Diamagnetism and the Landau bound combined

(a) A particle in the plane has H = Π² + V, where Π = p − A and ħ = 2m = 1. The field curl A is B = 3r + 8, and V = 2r⁶. Enclose its lowest energy E₀ over all angular momenta.
(b) As in (a), with B = 9r/2 + 8.

Bounds are rounded outwards (lower ones down, upper ones up). Gaps and percentages come from the rounded numbers as printed.

(a) As [Π₁, Π₂] = iB, Π² − B is a square. By the diamagnetic inequality also Π² ≥ div W − W² for any radial field W, with div W = W′ + W/r. Mixing them in shares θ and 1 − θ gives H ≥ U = V + θB + (1 − θ)(div W − W²).

θ = 1 has U = 2r⁶ + 3r + 8, and so E₀ ≥ 8.

θ = 0 with W = r³/2 + 3r/2 has
  U = 2r⁶ + (−r⁶/4 − 3r⁴/2 − r²/4 + 3) = 7r⁶/4 − 3r⁴/2 − r²/4 + 3
  U − 21/8 = 7r⁶/4 − 3r⁴/2 − r²/4 + 3/8 = (r² − 2/3)²(7r²/4 + 5/6) + r²/12 + 1/216 ≥ 0
so E₀ ≥ 21/8 = 2.625.

θ = 9/10 with W = 16r/3 + 1/3 has
  U = 2r⁶ + (9/10)(3r + 8) + (1/10)(−256r²/9 − 32r/9 + 95/9 + 1/(3r)) = 2r⁶ − 128r²/45 + 211r/90 + 743/90 + 1/(30r)
  r(U − 131/15) = 2r⁷ − 128r³/45 + 211r²/90 − 43r/90 + 1/30 = (r − 2/3)²[(r − 1/6)²(2r³ + 22r²/15 + 10r/9 + 27/10) + 28r⁴/15 + 179r³/90] + 37r²/648 + 31r/3645 ≥ 0
so E₀ ≥ 131/15 > 8.733.

Upper bound. Take A azimuthal, of size r² + 4r. Radial states see the potential 2r⁶ + r⁴ + 8r³ + 16r². The state ψ = e^(−a²r²/2) has ⟨rⁿ⁺²⟩/⟨rⁿ⟩ = (n + 2)/(2a²) and ⟨r⟩ = √π/(2a), and kinetic energy a². So ⟨H⟩ = a² + 12/a⁶ + 2/a⁴ + 6√π/a³ + 16/a², which has a minimum near a = 2.24, and a = 9/4 gives E₀ ≤ 81/16 + 16384/177147 + 512/6561 + 128√π/243 + 256/81 < 9.328.

So 8.733 ≤ E₀ ≤ 9.328, a gap of 6.4% of ⟨Π²⟩ (9.23). Numerically (uncertified) E₀ ≈ 9.3161. On the same scale the lower bounds 8.000, 2.625 and 8.733 miss it by 14%, 72% and 6.3%, and the upper by 0.13%.

(b) θ = 1 has U = 2r⁶ + 9r/2 + 8, and so E₀ ≥ 8.

θ = 0 with W = r³/2 + 3r/2 has
  U = 2r⁶ + (−r⁶/4 − 3r⁴/2 − r²/4 + 3) = 7r⁶/4 − 3r⁴/2 − r²/4 + 3
  U − 21/8 = 7r⁶/4 − 3r⁴/2 − r²/4 + 3/8 = (r² − 2/3)²(7r²/4 + 5/6) + r²/12 + 1/216 ≥ 0
so E₀ ≥ 21/8 = 2.625.

θ = 9/10 with W = 6r + 1/2 has
  U = 2r⁶ + (9/10)(9r/2 + 8) + (1/10)(−36r² − 6r + 47/4 + 1/(2r)) = 2r⁶ − 18r²/5 + 69r/20 + 67/8 + 1/(20r)
  r(U − 109/12) = 2r⁷ − 18r³/5 + 69r²/20 − 17r/24 + 1/20 = (r − 3/4)²[(529/180)(r − 4/23)² + 2r⁵ + 3r⁴ + 27r³/8 + 503r²/1620] + 407r⁴/3240 + 1375r³/3456 ≥ 0
so E₀ ≥ 109/12 > 9.083.

Upper bound. Take A azimuthal, of size 3r²/2 + 4r. Radial states see the potential 2r⁶ + 9r⁴/4 + 12r³ + 16r². The state ψ = e^(−a²r²/2) has ⟨rⁿ⁺²⟩/⟨rⁿ⟩ = (n + 2)/(2a²) and ⟨r⟩ = √π/(2a), and kinetic energy a². So ⟨H⟩ = a² + 12/a⁶ + 9/(2a⁴) + 9√π/a³ + 16/a², which has a minimum near a = 2.32, and a = 7/3 gives E₀ ≤ 49/9 + 8748/117649 + 729/4802 + 243√π/343 + 144/49 < 9.866.

So 9.083 ≤ E₀ ≤ 9.866, a gap of 8.0% of ⟨Π²⟩ (9.78). Numerically (uncertified) E₀ ≈ 9.8500. On the same scale the lower bounds 8.000, 2.625 and 9.083 miss it by 19%, 74% and 7.8%, and the upper by 0.16%.